The ground-state spin of Fe₈ as a sulfide-bridged trigonal prism with both ends capped

Sites 1, 8 are Fe²⁺ (s = 2); sites 2…7 are Fe³⁺ (s = 5/2). H = Σ J Sᵢ·Sⱼ over 15 bonds (model values, cm⁻¹):
J = 300 on 2–5, 3–6, 4–7
J = 250 on 2–3, 2–4, 3–4, 5–6, 5–7, 6–7
J = 150 on 1–2, 1–3, 1–4, 5–8, 6–8, 7–8
Without diagonalizing, which total spin from 0 to 19 has the least energy E(S)? M is the total Sᶻ.

Bounds are rounded outwards (lower ones down, upper ones up). Differences and the percentage come from the printed bounds.

Lieb–Mattis fails on the loop 1–2–3–1, with its 3 antiferromagnetic bonds. A best collinear state turns 3, 4, 5, 8 down and frustrates 1–2, 3–4, 5–8, 6–7, for an energy −19500 + 2×4625 = −10250 and |M| = 0.

S(A) sums the spins on the sites A, and a ⊗ b → c gives the sizes of two spins and of their sum. In a coupled state Sᵢ acts as gᵢS(A) (projection theorem), with g = 1 at first. Joining A to B adds the energy K times the product S(A)·S(B), where K = Σ J gᵢgⱼ over the bonds between them:
  Align S(1,7) to 9/2: g = 4/9 for s = 2 and 5/9 for s = 5/2.
  Align S(2,6) to 5: g = 1/2.
  Align S(3,5) to 5: g = 1/2.
  Align S(4,8) to 9/2: g = 4/9 for s = 2 and 5/9 for s = 5/2.
  S(2,6) with S(3,5), 5 ⊗ 5 → 0: product (0 − 30 − 30)/2 = −30, K = 2×250×(1/2)×(1/2) + 2×300×(1/2)×(1/2) = 275, energy −8250.
  S(1,7) with S(4,8), 9/2 ⊗ 9/2 → 0: product (0 − 24.75 − 24.75)/2 = −24.75, K = 2×150×(4/9)×(5/9) + 300×(5/9)×(5/9) = 500/3, energy −4125.
So min E ≤ −8250 − 4125 = −12375, with S = 0. A matrix-product state certifies E(0) ≤ −12998. Any sector with a lower bound above that is out.

Split H − 975M into solvable pieces, whose minima add up to a lower bound. M′ is a piece's own M:
  300 S₂·S₅ − 300M′ is least at 5/2 ⊗ 5/2 → 0: 300×(−8.75) − 300×0 = −2625; likewise S₃·S₆ and S₄·S₇
  50 S(2,3,4)² − 150M′ is least at spin 1/2: 50×0.75 − 150×(1/2) = −37.5; likewise S(5,6,7)²
  75 S(1,2,3,4)² − 525M′ is least at spin 5/2: 75×8.75 − 525×(5/2) = −656.25; likewise S(5,6,7,8)²
Bonds in several pieces get their full J: 150 + 100 = 250 on 2–3 (and bonds equivalent by symmetry). The pieces' fields total 525 on 1, 8; 525 + 300 + 150 = 975 on 2…7. The field missing on single spins costs at most 2×450×2 = 1800. Subtract the squares' s(s+1) terms, 7462.5. The sum is −3×2625 − 2×37.5 − 2×656.25 − 1800 − 7462.5 = −18525, so at M = S, E(S) ≥ −18525 + 975S. That reaches −12998 at S ≈ 5.67, and excludes S ≥ 6.

A moment bound minimizes ⟨H⟩ requiring only ⟨O†O⟩ ≥ 0 for spin polynomials O of a given degree (at degree 3, scalars and vectors on connected sites), and that S² acts as S(S+1) in the moments used. Optimality adds two facts about a sector's lowest state: ⟨[H, Sᵢ·Sⱼ×Sₖ]⟩ = 0, and ⟨[O, [H, O]]⟩ ≥ 0 for O = Σ c Sᵢ·Sⱼ. Certified bounds on E(S) (costs are for S = 0), with a dash where one wasn't run:
S | multiplets | degree 1 (6 moments, <0.1 s) ≥ | degree 2 (59, <0.1 s) ≥ | + optimality (59, 0.1 s) ≥ | + degree 3 (305, 1 s) ≥ | trial ≤
0 | 2085 | −14978 | −13234 | −13161 | −13015 | −12998
1 | 6005 | −14941 | −13197 | −13126 | −12979 | −12950
2 | 9225 | −14866 | −13120 | −13043 | −12893 | –
3 | 11,425 | −14753 | −12995 | – | – | –
4 | 12,460 | −14574 | −12778 | – | – | –
5 | 12,370 | −14188 | −12237 | – | – | –
The spins not listed are already excluded.

Degree 1 removes none; degree 2 removes S = 3, 4 and 5; optimality removes none; degree 3 removes S = 1 and 2. E(0) is enclosed to 17 cm⁻¹ (0.13% of 12998). So the ground state has S = 0, as the collinear state suggests. The lowest level of another spin lies between −12995 + 12998 = 3 and −12950 + 13015 = 65 cm⁻¹ higher.

Uncertified, symmetrized ⟨Sᵢ·Sⱼ⟩ at S = 0 in the last relaxation (trial state in brackets), for one bond of each symmetry class: −1.28 (−1.27) on 1–2, −3.25 (−3.24) on 2–3, −7.76 (−7.76) on 2–5.